Eleven impenetrable particles of unequal masses

Point particles of masses 1, 4, 6, 1, 6, 1, 1, 4, 1, 4 and 6 keep that order in a hard box of length 1. H = −Σ(1/mᵢ)∂ᵢ², and ψ vanishes at every contact, so this is a billiard in an 11-simplex. Bound its ground energy E, in units of π².

Bounds are rounded outwards (lower ones down, upper ones up). Percentages come from the printed bounds.

Equal masses m are free fermions with E = 506/m, and adding mass lowers E, so 253/3 ≤ E ≤ 506.

Let s₀, …, s₁₁ be the gaps. Their product φ is positive, and its local energy Hφ/φ, whose minimum is a lower bound (Barta), is 2/(s₀s₁) + 1/(2s₁s₂) + 1/(3s₂s₃) + 2/(s₃s₄) + 1/(3s₄s₅) + 2/(s₅s₆) + 2/(s₆s₇) + 1/(2s₇s₈) + 2/(s₈s₉) + 1/(2s₉s₁₀) + 1/(3s₁₀s₁₁). Apply AM–GM with the weights (8, 3, 2, 8, 2, 7, 6, 2, 7, 3, 4)/52. The resulting monomial is least at s = (8, 11, 5, 10, 10, 9, 13, 8, 9, 10, 7, 4)/104, so π²E ≥ 8×52³/(4⁴·5⁵·6⁶·7²¹·8³⁴·9¹⁸·10³⁰·11¹¹·12¹⁰·13¹³·24⁴)^(1/52), or E ≥ 159.2.

Dropping the kinetic energy of every (k + 1)-th particle turns it into a wall that may stand anywhere. A block between walls costs e/length², and by Hölder the blocks together cost at least (Σ∛e)³. Unequal blocks are triangles and tetrahedra, certified by finite elements. Their e and all cube roots are rounded down.

k | frozen particles | blocks' masses and e | cost
1 | 1, 3, 5, 7, 9, 11 | (4) 1/4; (1) 1; (1) 1; (4) 1/4; (4) 1/4 | (0.629 + 1 + 1 + 0.629 + 0.629)³ ≥ 58.72
1 | 2, 4, 6, 8, 10 | (1) 1; (6) 1/6; (6) 1/6; (1) 1; (1) 1; (6) 1/6 | (1 + 0.550 + 0.550 + 1 + 1 + 0.550)³ ≥ 100.5
2 | 1, 4, 7, 10 | (4, 6) 1.031; (6, 1) 2.475; (4, 1) 2.812; (6) 1/6 | (1.010 + 1.352 + 1.411 + 0.550)³ ≥ 80.78
2 | 2, 5, 8, 11 | (1) 1; (6, 1) 2.475; (1, 1) 5; (1, 4) 2.812 | (1 + 1.352 + 1.709 + 1.411)³ ≥ 163.8
2 | 3, 6, 9 | (1, 4) 2.812; (1, 6) 2.475; (1, 4) 2.812; (4, 6) 1.031 | (1.411 + 1.352 + 1.411 + 1.010)³ ≥ 139.3
3 | 1, 5, 9 | (4, 6, 1) 5.857; (1, 1, 4) 9.474; (4, 6) 1.031 | (1.802 + 2.115 + 1.010)³ ≥ 119.6
3 | 2, 6, 10 | (1) 1; (6, 1, 6) 4.941; (1, 4, 1) 10.34; (6) 1/6 | (1 + 1.703 + 2.178 + 0.550)³ ≥ 160.1
3 | 3, 7, 11 | (1, 4) 2.812; (1, 6, 1) 9.806; (4, 1, 4) 6.027 | (1.411 + 2.140 + 1.819)³ ≥ 154.8
3 | 4, 8 | (1, 4, 6) 5.678; (6, 1, 1) 8.718; (1, 4, 6) 5.678 | (1.784 + 2.058 + 1.784)³ ≥ 178.0

Each particle moves in k of its k + 1 rows, so E ≥ 58.72 + 100.5 ≥ 159.2, E ≥ (80.78 + 163.8 + 139.3)/2 ≥ 191.9 and E ≥ (119.6 + 160.1 + 154.8 + 178.0)/3 ≥ 204.1. From above, try Πsᵃ, with a power a for each gap.

gap | adjacent Σ1/m | a | Σ(1/m)/(2a − 1) | mean s
s₀ | 1 | 3/2 | 1/2 | 4/45.5 = 0.088
s₁ | 1 + 1/4 = 5/4 | 3/2 | 5/8 | 4/45.5 = 0.088
s₂ | 1/4 + 1/6 = 5/12 | 1 | 5/12 | 3/45.5 = 0.066
s₃ | 1/6 + 1 = 7/6 | 3/2 | 7/12 | 4/45.5 = 0.088
s₄ | 1 + 1/6 = 7/6 | 3/2 | 7/12 | 4/45.5 = 0.088
s₅ | 1/6 + 1 = 7/6 | 3/2 | 7/12 | 4/45.5 = 0.088
s₆ | 1 + 1 = 2 | 7/4 | 4/5 | 4.5/45.5 = 0.099
s₇ | 1 + 1/4 = 5/4 | 3/2 | 5/8 | 4/45.5 = 0.088
s₈ | 1/4 + 1 = 5/4 | 3/2 | 5/8 | 4/45.5 = 0.088
s₉ | 1 + 1/4 = 5/4 | 3/2 | 5/8 | 4/45.5 = 0.088
s₁₀ | 1/4 + 1/6 = 5/12 | 1 | 5/12 | 3/45.5 = 0.066
s₁₁ | 1/6 | 1 | 1/6 | 3/45.5 = 0.066

With Σ(2a + 1) = 45.5 and the fourth column's sum, Dirichlet's integral gives π²E ≤ 44.5×43.5×(131/20)/4. A polynomial factor improves on it:

degree | terms | E ≤ | excess over 204.1 | time
0 | 1 | 321.2 | 57% | 8 ms
1 | 12 | 314.6 | 54% | 9 ms
2 | 78 | 288.3 | 41% | 20 ms
3 | 364 | 279.8 | 37% | 0.4 s

So 204.1 ≤ E ≤ 279.8, where the lower bound is that of k = 3. The last trial state has the mean gaps (0.084, 0.089, 0.065, 0.088, 0.088, 0.090, 0.107, 0.092, 0.091, 0.090, 0.065, 0.051).